Exactly solvable pieces for the spin-1 Heisenberg model on the bilayer honeycomb lattice, J = (2/3, −1)

Spins 1 sit on the infinite bilayer honeycomb lattice. Its 2D cell has four sites (A1 to A4), and A2(−1,0) is A2 shifted by (−1,0) cells. Each cell's eight bonds form two symmetry classes:
class 1, J₁ = 2/3: A1–A2, A1–A2(−1,0), A1–A2(0,−1), A3–A4, A3–A4(1,0), A3–A4(0,1) (in a layer, making separate nets)
class 2, J₂ = −1: A1–A4, A2–A3 (rungs, making dimers)
H = Σ J Sᵢ·Sⱼ counts each bond once, with ħ = 1. Bound the ground-state energy per site, e.

Decimal bounds are rounded outwards (lower ones down, upper ones up). Gaps and percentages come from the printed numbers.

Let cₖ be the mean of ⟨S·S⟩ over class k. The classes have 3/2 and 1/2 bonds per site, so e = c₁ − (1/2)c₂. An operator inequality on a small piece, averaged over its symmetry copies, constrains c₁ and c₂ in any state. Minimizing e under such constraints gives a lower bound. A piece's sites are numbered as listed, and a sum of spins shares its letter with its quantum number.

Single bonds allow −2 ≤ c₁, c₂ ≤ 1, so e ≥ −5/2, with the optimum c = (−2, 1).

Stars.
(a) On the three-arm star {A1, A2, A2(−1,0), A2(0,−1)}, K = S₂+S₃+S₄ and T = S₁+K give S₁·K = (1/2)T(T+1) − (1/2)K(K+1) − 1, with minimum −4 at (K, T) = (3, 2) (next −3 at (2, 1), then −2 at (1, 0)). Its three bonds of class 1 give 3c₁ ≥ −4, which the last optimum's −6 violates.
By c₂ ≤ 1 and (a), e = (1/2)(−c₂) + (1/3)(3c₁) ≥ −1/2 − 4/3 = −11/6, now at c = (−4/3, 1).

Complete multipartite pieces gain nothing, as c = (−4/3, 1) still satisfies the one inequality kept for these pieces: 2c₁ + 2c₂ ≥ −6, from equal weights on the square {A1, A3, A2, A4} (opposite corners first).

Trial states give upper bounds.
Put A2 and A3 down and A1 and A4 up in every cell. Then 6 of 6 and 0 of 2 bonds are antiparallel, so c = (−1, 1) and e ≤ −3/2 = −1.5.
On each antiparallel bond, with i up and j down, now apply exp(−2iθ SˣᵢSʸⱼ), and write s = sin θ, u = cos θ. These gates commute, and a partner of spin S shortens a site's mean spin by u^(2S). Summing 2S over a site's partners gives m = 6. With g = uᵐ⁻¹, a gated bond's ⟨S·S⟩ is multiplied by gᵢgⱼ + s(gᵢ + gⱼ), and any other's by u^(2S) for each partner that its ends don't share:
  c₁ = −u¹⁰ − 2su⁵
  c₂ = u¹²
At s = 0.12, c ≈ (−1.1615, 0.9167) and e ≤ −1.6198.

Each row keeps the pieces above it, except in the last column. Gaps run from the exact fractions above to the −1.6198 of the gated state, relative to its magnitude.
pieces added | inequalities kept for these pieces (the strongest for each left side) | e ≥ | gap | e ≥ from these and single bonds
single bonds | 4 | −2.5000 | 54% | −2.5000
stars | 4 | −1.8334 | 13% | −1.8334
complete multipartite pieces | 1 | −1.8334 | 13% | −2.5000
Of the inequalities kept in all rows together, three aren't printed above, as no bound in the table needs them.

So −1.8334 ≤ e ≤ −1.6198. The gated state leaves slack 0.0833 in c₂ ≤ 1 and 0.5155 in (a). Multiplied by 1/2 and 1/3, that is 19% and 80% of the gap of 0.2136 (99% in all, owing to rounding). With e ≤ −1.6198, single bonds and the lettered inequalities force −1.334 ≤ c₁ ≤ −1.119; c₂ ≥ 0.572. Separable pairs have c₁ ≥ −1, so there are entangled bonds in class 1.